Hydrogen in a spherical cavity with a screening cloud and a Neumann wall: Temple and Lehmann bounds

In atomic units, H = −½∇² − 1/r + 0.3 − 0.004r² acts in the 3D continuum region r < 5, with ∂ψ/∂r = 0 at r = 5. The terms after the first two are the potential of a uniform cloud of charge −1 that fills the ball. Enclose E, the lowest level with ℓ = 0. Levels are counted within that sector.

Bounds, including intermediate ones, are rounded outwards (lower ones down, upper ones up). Gaps and percentages come from the printed numbers.

If E < ρ ≤ E₂, the second level, then (H − E)(H − ρ) ≥ 0. That gives Temple's E ≥ ⟨H⟩ − variance/(ρ − ⟨H⟩) whenever ⟨H⟩ < ρ. A polynomial with one node whose local energy Hψ/ψ is proved to exceed 0.063 shows that E₂ does too. Rounding down, take ρ = 0.06.

Put r = 5x and write the radial function as f(x). On 0 < x < 1,
  Hf = [−x f″ − 2f′ − (10 − 15x + 5x³)f]/(50x).
The measure is x² dx, and f needs f′(1) = 0. The first four basis functions are
  f₁ = 1,  Hf₁ = −(1/5)/x + 3/10 − (1/10)x²
  f₂ = 2x − x²,  Hf₂ = −(2/25)/x − 7/25 + (4/5)x − (3/10)x² − (1/5)x³ + (1/10)x⁴
  f₃ = 3x² − 2x³,  Hf₃ = −9/25 − (3/25)x + (13/10)x² − (3/5)x³ − (3/10)x⁴ + (1/5)x⁵
  f₄ = 4x³ − 3x⁴,  Hf₄ = −(24/25)x + (2/5)x² + (9/5)x³ − (9/10)x⁴ − (2/5)x⁵ + (3/10)x⁶
i, j | ⟨fᵢ, fⱼ⟩ | ⟨fᵢ, Hfⱼ⟩ | ⟨Hfᵢ, Hfⱼ⟩
1, 1 | 1/3 | −1/50 | 33/3500
1, 2 | 3/10 | −13/1050 | 4133/630000
2, 2 | 29/105 | −191/31500 | 17659/3465000
1, 3 | 4/15 | −11/1400 | 461/105000
2, 3 | 1/4 | −16/7875 | 29149/6930000
3, 3 | 29/126 | 277/115500 | 59781/12512500
1, 4 | 5/21 | −11/2100 | 263/77000
2, 4 | 19/84 | 109/346500 | 69257/18018000
3, 4 | 19/90 | 81/15400 | 204989/37537500
4, 4 | 97/495 | 121/13650 | 39511/5362500

Alone, f₁ has ⟨H⟩ = −3/50 ≈ −0.060 and variance 0.02469. Subtracting 0.02469/0.12 ≈ 0.206 gives E ≥ −0.266.
The 2×2 secular equation 68250ε² + 3850ε − 1059 = 0 has roots −0.15592 and 0.099514 (rounded up), so E ≤ −0.15592. Lehmann's vector, which maximizes the Temple bound, is near
  f = f₂ = 2x − x²,
  Hf = −(2/25)/x − 7/25 + (4/5)x − (3/10)x² − (1/5)x³ + (1/10)x⁴,
with ⟨H⟩ = −191/8700 ≈ −0.02195 and variance 0.017970. Subtracting 0.017970/0.08195 ≈ 0.2193 gives E ≥ −0.242.
The 3×3 secular equation ε³ − 0.641543ε² − 0.120996ε + 0.0109635 ≈ 0 has roots −0.20571, 0.068431 and 0.77883 (rounded up), so E ≤ −0.20571. Lehmann's vector is near
  f = f₁ − 3f₂ + f₃ = 1 − 6x + 6x² − 2x³,
  Hf = (1/25)/x + 39/50 − (63/25)x + (21/10)x² − (3/5)x⁴ + (1/5)x⁵,
with ⟨H⟩ = −489/97900 ≈ −0.0050 and variance 0.01504. Subtracting 0.01504/0.065 ≈ 0.2314 gives E ≥ −0.237.
The 4×4 secular equation ε⁴ − 2.60838ε³ + 1.08648ε² + 0.277609ε − 0.0213657 ≈ 0 has roots −0.21957, 0.063522, 0.76684 and 1.9976 (rounded up), so E ≤ −0.21957. Lehmann's vector is near
  f = 2f₁ − 8f₂ + f₃ + f₄ = 2 − 16x + 11x² + 2x³ − 3x⁴,
  Hf = (6/25)/x + 62/25 − (187/25)x + (39/10)x² + (14/5)x³ − 2x⁴ − (1/5)x⁵ + (3/10)x⁶,
with ⟨H⟩ ≈ −0.0161 and variance 0.01680. Subtracting 0.01680/0.0761 ≈ 0.2208 gives E ≥ −0.237.

More polynomials close the gap, which is given relative to Δ = E₂ − E ≈ 0.285:
functions | Ritz upper | Temple with Ritz's vector | Lehmann lower | gap/Δ | seconds
1 | −0.05 | −0.27 | −0.27 | 0.77 | 0.001
2 | −0.155 | −0.576 | −0.242 | 0.31 | 0.002
3 | −0.205 | −0.456 | −0.235 | 0.11 | 0.003
4 | −0.219 | −0.277 | −0.235 | 0.056 | 0.004
6 | −0.22132 | −0.22177 | −0.22158 | 9.1e-4 | 0.007
8 | −0.22132631 | −0.22132695 | −0.22132661 | 1.1e-6 | 0.01
11 | −0.2213263209439 | −0.2213263209461 | −0.2213263209448 | 3.2e-12 | 0.02

At ρ = 0.06, raising the lower bound from −0.235 to −0.2213263209448 closes 85% of the 4-function gap.

The sector's lowest level of H + g/r is concave in g, with slope ⟨1/r⟩. Local-energy bounds put it above −0.21223 at g = 0.01, above −0.23057 at g = −0.01 and below −0.22132 at g = 0. The two chords give 0.909 ≤ ⟨1/r⟩ ≤ 0.925.